Stacking of close-packed layers, with J₁, J₂ and J₄

An infinite stack of close-packed layers has each layer in position A, B or C, unlike the one below. Let σᵢ = +1 if the step to layer i is A→B, B→C or C→A, and −1 otherwise. The energy is the sum over i of w = −J₁σᵢ₋₁σᵢ − J₂σᵢ₋₂σᵢ − J₄σᵢ₋₄σᵢ. Bound the least energy per layer, E₀, over all sequences, for (J₁, J₂, J₄) = (1, −3, 2), (−2, −1, 2) and (4, −4, −1).

Call a layer h if its two neighbours have the same position, and c otherwise. Then σ changes sign exactly at the h layers, so the letters fix every term. A sequence is a walk v → v′ on 8 states, the last three symbols, and w(x) is the cost of appending x. For any function u, u(v′) − u(v) telescopes, so E₀ ≥ min [w + u(v′) − u(v)] over all steps. Any cycle's mean cost is an upper bound, and the best u reaches the minimum mean cycle.

For (1, −3, 2), no step is cheaper than appending c to chh, so E₀ ≥ −1 − 3 − 2 = −6. Howard's policy iteration chooses one step p from each state, at first the cheapest. It keeps the best cycle, reroutes the states that miss it, and solves u(v) = w − (cycle mean) + u(v′) along p. The next round takes the steps of least w + u(v′). The table gives each round's p, after rerouting, and its u.

v | w(c) | w(h) | p₁ | u₁ | p₂ | u₂
ccc | 0 | 0 | h | 8 | h | 8
cch | −2 | 2 | c | 3 | c | 3
chc | 4 | −4 | h | 0 | h | 0
chh | −6 | 6 | c | 8 | c | 3
hcc | 4 | −4 | h | 4 | h | 4
hch | −6 | 6 | c | −1 | c | −1
hhc | 0 | 0 | c | 9 | h | 4
hhh | −2 | 2 | c | 12 | c | 7

Gaps are relative to the full range of the energy per layer, from the minimum to the maximum mean cycle, 15/2.
Round 1: repeating (hc) = 4H gives E₀ ≤ −5. The worst step, hhc → hch, gives E₀ ≥ −1 − 9 = −10, a gap of 67%.
Round 2: repeating (hc) = 4H gives E₀ ≤ −5. Take u = u₂. Then no excess Δ = w + u(v′) − u(v) + 5 is negative:

v | u | Δ(c) | Δ(h)
ccc | 8 | 5 | 0
cch | 3 | 0 | 7
chc | 0 | 13 | 0
chh | 3 | 0 | 15
hcc | 4 | 13 | 0
hch | −1 | 0 | 15
hhc | 4 | 5 | 0
hhh | 7 | 0 | 7

Δ vanishes along hch → chc → hch, which repeats (ch), the polytype 4H with layers ABCB, so E₀ = J₂ − J₄ = −5. No other cycle ties. A cheapest fault, …(ch) cchch (ch)…, pays 13 on chc → hcc. Now vary J₂ alone. As E₀ is concave, certificates at the crossings and limits (not shown) prove the whole table.

a ground state | E₀ | range
(ch) = 4H | J₂ − 2 | J₂ ≤ −1/2
(c) = 3C | −3 − J₂ | J₂ ≥ −1/2

For (−2, −1, 2), no step is cheaper than appending h to chc, so E₀ ≥ −2 − 1 − 2 = −5.

v | w(c) | w(h) | p₁ | u₁
ccc | 1 | −1 | h | 8
cch | 3 | −3 | h | 6
chc | 5 | −5 | h | 0
chh | −1 | 1 | c | 6
hcc | 5 | −5 | h | 4
hch | −1 | 1 | c | 2
hhc | 1 | −1 | h | 4
hhh | 3 | −3 | c | 10

Round 1: repeating (hc) = 4H gives E₀ ≤ −3. Take u = u₁. Then no excess Δ = w + u(v′) − u(v) + 3 is negative:

v | u | Δ(c) | Δ(h)
ccc | 8 | 4 | 0
cch | 6 | 0 | 0
chc | 0 | 12 | 0
chh | 6 | 0 | 8
hcc | 4 | 12 | 0
hch | 2 | 0 | 8
hhc | 4 | 4 | 0
hhh | 10 | 0 | 0

Δ vanishes along hhh → hhh, which repeats (h), the polytype 2H with layers AB, so E₀ = J₁ − J₂ − J₄ = −3. The only other such cycle, (ch) = 4H, shares no state with it, so there is no residual entropy. Now vary J₄ alone.

a ground state | E₀ | range
(chhh) = 8H | J₄ − 1 | J₄ ≤ 0
(h) = 2H | −1 − J₄ | J₄ ≥ 0

For (4, −4, −1), no step is cheaper than appending c to cch, so E₀ ≥ −4 − 4 − 1 = −9.

v | w(c) | w(h) | p₁ | u₁
ccc | 1 | −1 | h | 0
cch | −9 | 9 | c | −2
chc | −1 | 1 | c | 4
chh | −7 | 7 | c | −2
hcc | −1 | 1 | c | 2
hch | −7 | 7 | c | 0
hhc | 1 | −1 | h | 2
hhh | −9 | 9 | c | −4

Round 1: repeating (hccc) = 8H gives E₀ ≤ −3. Take u = u₁. Then no excess Δ = w + u(v′) − u(v) + 3 is negative:

v | u | Δ(c) | Δ(h)
ccc | 0 | 4 | 0
cch | −2 | 0 | 12
chc | 4 | 0 | 0
chh | −2 | 0 | 8
hcc | 2 | 0 | 0
hch | 0 | 0 | 8
hhc | 2 | 4 | 0
hhh | −4 | 0 | 12

Δ vanishes along hch → chc → hch, which repeats (ch), the polytype 4H with layers ABCB, so E₀ = J₂ − J₄ = −3. Other cycles, such as (cch) = 6H and (ccch) = 8H, have no excess either. In all, 7 steps on 5 states lie on such cycles. The largest eigenvalue of their adjacency matrix is the root 1.4656 of x³ − x² − 1, whose logarithm, 0.382, is the residual entropy per layer. Now vary J₂ alone.

a ground state | E₀ | range
(ch) = 4H | 1 + J₂ | J₂ ≤ −4
(ccch) = 8H | −3 | −4 ≤ J₂ ≤ 0
(c) = 3C | −3 − J₂ | J₂ ≥ 0